Blume–Emery–Griffiths model on the trillium lattice, with J₁, J₂, K₁, h and D

The infinite trillium lattice has sites (2,1,−1), (0,0,0), (−1,2,1), (1,−1,2), repeated with periods (4,0,0), (0,4,0) and (0,0,4), with metric R² = x² + y² + z². Each site has a spin S = 0 or ±1, and H = Σ J SᵢSⱼ + Σ K Sᵢ²Sⱼ² + Σ D Sᵢ² − Σ h Sᵢ, counting each pair once, with couplings labelled by symmetry class.

class | R² | example | pairs per site
1 | 6 | (2,1,−1) to (0,0,0) | 3
2 | 14 | (0,0,0) to (3,2,1) | 6

Bound the ground-state energy per site, E₀, for (J₁, J₂, K₁, h, D) = (4, 2, 3, 42, −1), (−5, 5, −1, 1, 15), (5, 1, −3, 19, 13) and (8, −2, 3, 19, −1).

With spatial averages M = ⟨S⟩, Q = ⟨S²⟩, C = ⟨SᵢSⱼ⟩ and X = ⟨Sᵢ²Sⱼ²⟩, the energy per site is E = 3J₁C₁ + 6J₂C₂ + 3K₁X₁ − hM + DQ. An inequality that holds in every state of a small cluster can be averaged over all the cluster's symmetry images. That makes it a linear constraint on these moments in any configuration, periodic or not. Below, a, b, c, … are the values on a cluster's sites, in order, and brackets give the classes of their pairs. Each step adds a constraint that the last optimum violates, and minimizes E again. The steps were picked from a wider search, with the final certificate known.

For (4, 2, 3, 42, −1), E = −42M − Q + 12C₁ + 12C₂ + 9X₁. Term by term, E ≥ −67 at the moments (M, Q, C₁, C₂, X₁) = (1, 1, −1, −1, 0).
On the pair a (0,0,0), b (3,2,1) [in class 2], the integer N = a+b has ⟨N⟩ = 2M and ⟨N²⟩ = 2Q + 2C₂, so (N−1)(N−2) ≥ 0 gives L₁ = 1 − 3M + Q + C₂ ≥ 0. It was −2 at the last optimum; now linear programming gives E ≥ −43 at (1, 1, −1, 1, 0).
On (2,1,−1), (0,0,0) [in class 1], (a+b)(a+b−1) ≥ 0 gives L₂ = −M + Q + C₁ ≥ 0. It was −1; now E ≥ −35 at (1/3, 1, −2/3, −1, 0).
On the sites of L₁, (a+b)(a+b−1) ≥ 0 gives L₃ = −M + Q + C₂ ≥ 0. It was −1/3; now E ≥ −34 at (1/2, 1, −1/2, −1/2, 0).
On the sites of L₂, −a² − b² + a²b² ≥ −1 in all 3² states, so L₄ = 1 − 2Q + X₁ ≥ 0. It was −1; now E ≥ −25 at (1/2, 1, −1/2, −1/2, 1).
On the tetrahedron a (0,0,0), b (3,2,1), c (1,3,2), d (2,1,3) [bc, bd, cd in class 1; ab, ac, ad in 2], N = a+b+c+d has ⟨N⟩ = 4M and ⟨N²⟩ = 4Q + 6C₁ + 6C₂, so (N−2)(N−3) ≥ 0 gives L₅ = 3 − 10M + 2Q + 3C₁ + 3C₂ ≥ 0. It was −3; now E ≥ −109/6 at (5/6, 1/2, 4/9, 1, 0).
On (0,0,0), (a)(a−1) ≥ 0 gives L₆ = −M + Q ≥ 0. It was −1/3; now E ≥ −35/2 at (1/2, 1/2, 0, 1/3, 0).
On (−2,1,−1), (0,0,0), (−1,2,1) [all pairs in class 1], −a² − b² − c² + a²b² + a²c² + b²c² ≥ −1 in all 3³ states, so L₇ = 1 − 3Q + 3X₁ ≥ 0. It was −1/2; now E ≥ −49/3 at (2/3, 2/3, 0, 7/9, 1/3).
The certificate is E + 49/3 = 2L₄ + 4L₅ + 2L₆ + (7/3)L₇, in which no term is negative. From above, a search of periodic cells suggests S = 0 where z ≡ 0 mod 3; otherwise S = +1 (12-site cell). Per cell SᵢSⱼ sums to 12 over 36 and 32 over 72 pairs, and the moments are (2/3, 2/3, 1/3, 4/9, 1/3), so E₀ = −49/3.
Relative to the ordering energy (a uniformly random configuration’s energy minus this one’s), 10/3 + 49/3 = 59/3, the gap went 258%, 136%, 95%, 90%, 44%, 9.3%, 5.9%, 0, and dropping one constraint reopens it to 3.4% (L₄), 44% (L₅), 2.3% (L₆) or 5.9% (L₇). The simpler choice of S = +1 where z ≡ 0 mod 2; otherwise S = 0 (4-site cell) has moments (1/2, 1/2, 1/6, 1/6, 1/6), so the certificate's nonzero term is L₄ = 1/6, and it lies 2·(1/6) = 1/3 above the lower bound.

For (−5, 5, −1, 1, 15), E = −M + 15Q − 15C₁ + 30C₂ − 3X₁. With L₁ to L₇, E ≥ −47 at (−1, 0, 1, −1, 1).
On the sites of L₁, (a+b)(a+b+1) ≥ 0 gives L₈ = M + Q + C₂ ≥ 0. It was −2; now E ≥ −33 at (0, 1, 1, −1, 1).
On (1,3,−2), (0,0,0), (3,2,1) [all pairs in class 2], ab + ac + bc ≥ −1 in all 3³ states, so L₉ = 1 + 3C₂ ≥ 0. It was −2; now E ≥ −23 at (0, 1/3, 1, −1/3, 1).
On the tetrahedron a (2,1,−1), b (0,0,0), c (−1,2,1), d (1,−1,2) [ab, bc, bd in 1; ac, ad, cd in 2], N = a−b+c+d has ⟨N⟩ = 2M and ⟨N²⟩ = 4Q − 6C₁ + 6C₂, so N(N−1) ≥ 0 gives L₁₀ = −M + 2Q − 3C₁ + 3C₂ ≥ 0. It was −10/3; now E ≥ −19/3 at (0, 1/3, −1/9, −1/3, 1).
On the tetrahedron a (2,1,−1), b (0,0,0), c (−1,2,1), d (1,−1,2), add these lines, whose means follow the arrows:
  2b² + a² + c² + d² → 5Q
  2(ac + ad + cd) → 6C₂
  −(a²b² + b²c² + b²d²) → −3X₁
Over 3⁴ states the least sum is 0, so L₁₁ = 5Q + 6C₂ − 3X₁ ≥ 0. It was −10/3; now E ≥ −17/3 at (−2/3, 1, 5/9, −1/3, 1).
On the sites of L₁₀, N = a−b+c+d has ⟨N⟩ = 2M and ⟨N²⟩ = 4Q − 6C₁ + 6C₂, so N(N+1) ≥ 0 gives L₁₂ = M + 2Q − 3C₁ + 3C₂ ≥ 0. It was −4/3; now E ≥ −3 at (0, 1/2, 0, −1/3, 1/6).
The certificate is E + 3 = 3L₉ + 3L₁₀ + L₁₁ + 2L₁₂. Take S = −1 where y + z ≡ 0, 1, 7 mod 8; otherwise S = +1 (8-site cell). Per cell SᵢSⱼ sums to 8 over 24 and −16 over 48 pairs, and the moments are (0, 1, 1/3, −1/3, 1), so E₀ = −3.
Relative to the ordering energy, 26/3 + 3 = 35/3, the gap went 377%, 257%, 171%, 29%, 23%, 0, and dropping one constraint reopens it to 4.3% (L₉), 29% (L₁₀), 29% (L₁₁) or 23% (L₁₂). The simpler choice of S = 0 everywhere has moments (0, 0, 0, 0, 0), so the certificate's nonzero term is L₉ = 1, and it lies 3·1 = 3 above the lower bound.

For (5, 1, −3, 19, 13), E = −19M + 13Q + 15C₁ + 6C₂ − 9X₁. With L₁ to L₁₂, E ≥ −95/7 at (1/7, 1, −6/7, −1/3, 1).
On the sites of L₇, (a+b+c)(a+b+c−1) ≥ 0 gives L₁₃ = −M + Q + 2C₁ ≥ 0. It was −6/7; now E ≥ −75/7 at (3/7, 3/7, 0, 1/7, 1).
On the sites of L₂, −a − b + a² + b² + ab − a²b² ≥ 0 in all 3² states, so L₁₄ = −2M + 2Q + C₁ − X₁ ≥ 0. It was −1; now E ≥ −566/63 at (19/63, 61/63, −1/3, −58/189, 1).
On the tetrahedron a (2,1,−1), b (0,0,0), c (3,2,1), d (1,−1,2), add:
  −(a + b + c + d) → −4M
  a² + b² + c² + d² → 4Q
  ab + ac + bd → 3C₁
  ad + bc + cd → 3C₂
  −(a²c² + b²d²) → −2X₁
Over 3⁴ states the least sum is 0, so L₁₅ = −4M + 4Q + 3C₁ + 3C₂ − 2X₁ ≥ 0. It was −79/63; now E ≥ −20/3 at (1/3, 1, −1/3, 1/9, 1).
The certificate is E + 20/3 = (7/3)L₁₃ + (13/3)L₁₄ + 2L₁₅ + 6(1 − Q) + (2/3)(1 − X₁). Take S = −1 where z ≡ 0 mod 3; otherwise S = +1 (12-site cell). Per cell SᵢSⱼ sums to −12 over 36 and 8 over 72 pairs, which matches the optimum, so E₀ = −20/3.
Relative to the ordering energy, 14/3 + 20/3 = 34/3, the gap went 61%, 36%, 20%, 0, and dropping one constraint reopens it to 21% (L₁₃), 18% (L₁₄) or 20% (L₁₅). For general couplings the multipliers are (6J₁ − 4J₂ − h)/3 on L₁₃, (2h − 3J₁ − 10J₂)/3 on L₁₄, 2J₂ on L₁₅, h − D on (1 − Q) and (3J₁ − 2J₂ − 9K₁ − 2h)/3 on (1 − X₁). Varying D alone, the proof holds for D ≤ 19.

For (8, −2, 3, 19, −1), E = −19M − Q + 24C₁ − 12C₂ + 9X₁. With L₁ to L₁₅, E ≥ −187/9 at (4/9, 2/3, −1/9, 1, 1/3).
On (−2,1,−1), (0,0,0), (−1,2,1), add:
  −(a + b + c) → −3M
  −(a² + b² + c²) → −3Q
  ab + ac + bc → 3C₁
  a²b² + a²c² + b²c² → 3X₁
Over 3³ states the least sum is −2, so L₁₆ = 2 − 3M − 3Q + 3C₁ + 3X₁ ≥ 0. It was −2/3; now E ≥ −56/3 at (1/3, 1/3, 0, 1, 0).
On the sites of L₅, N = b+c+d−a has ⟨N⟩ = 2M and ⟨N²⟩ = 4Q + 6C₁ − 6C₂, so N(N−1) ≥ 0 gives L₁₇ = −M + 2Q + 3C₁ − 3C₂ ≥ 0. It was −8/3; now E ≥ −9 at (2/3, 2/3, 1/3, 5/9, 1/3).
On a (2,1,−1), b (0,0,0), c (4,0,0), d (3,2,1), e (1,−1,2), f (1,3,2), g (2,1,3), add:
  b + e − 2(a + c + f + g) − 5d → −11M
  3d² + a² + c² + f² + g² → 7Q
  3(ad + cd + df + dg) + 2(ac + fg) + be → 17C₁
  −2(ae + bf + bg + ce) − 3(bd + de) → −14C₂
  b²e² → X₁
Over 3⁷ states the least sum is −4, so L₁₈ = 4 − 11M + 7Q + 17C₁ − 14C₂ + X₁ ≥ 0. It was −4/9; now E ≥ −61/7 at (4/7, 4/7, 5/21, 3/7, 5/21).
On a cluster of 9 sites, optimized weights (not listed), checked on all 3⁹ states, give L₁₉ = 11 − 22M + 26Q + 48C₁ − 67C₂ + 8X₁ ≥ 0. It was −44/21, but (376/735, 464/735, 29/245, 271/735, 263/735) still reaches −61/7.
On the tetrahedron a (0,0,0), b (3,2,1), c (1,3,2), d (2,1,3), add:
  a − 2(b + c + d) → −5M
  b² + c² + d² → 3Q
  2(bc + bd + cd) → 6C₁
  −(ab + ac + ad) → −3C₂
Over 3⁴ states the least sum is −1, so L₂₀ = 1 − 5M + 3Q + 6C₁ − 3C₂ ≥ 0. It was −44/735; now E ≥ −1983/229 at (112/229, 156/229, 21/229, 263/687, 283/687).
The certificate is E + 1983/229 = (1269/458)L₁₆ + (61/229)L₁₇ + (219/458)L₁₈ + (6/229)L₁₉ + (210/229)L₂₀. Take S = +1 where 2x + y + z ≡ 0, 1, 3 mod 8; otherwise S = 0 (8-site cell). Per cell SᵢSⱼ sums to 4 over 24 and 16 over 48 pairs, and the moments are (1/2, 1/2, 1/6, 1/3, 1/6), so −1983/229 ≤ E₀ ≤ −17/2. The gap, (219/458)·(1/3) = 73/458, comes from L₁₈ = 1/3. The search did not close it.
Relative to the ordering energy, 10/3 + 17/2 = 71/6, the gap went 104%, 86%, 4.2%, 1.8%, 1.8%, 1.3%, and dropping one constraint widens it to 7.6% (L₁₆), 2.0% (L₁₇), 1.9% (L₁₈), 1.8% (L₁₉) or 1.8% (L₂₀). The simpler choice of S = +1 where z ≡ 0 mod 2; otherwise S = 0 (4-site cell) has moments (1/2, 1/2, 1/6, 1/6, 1/6), so the certificate's nonzero terms are L₁₇ = 1/2, L₁₈ = 8/3, L₁₉ = 67/6 and L₂₀ = 1/2, and it lies (61/229)·(1/2) + (219/458)·(8/3) + (6/229)·(67/6) + (210/229)·(1/2) = 989/458 above the lower bound.

The searches whose results were kept took 2 s.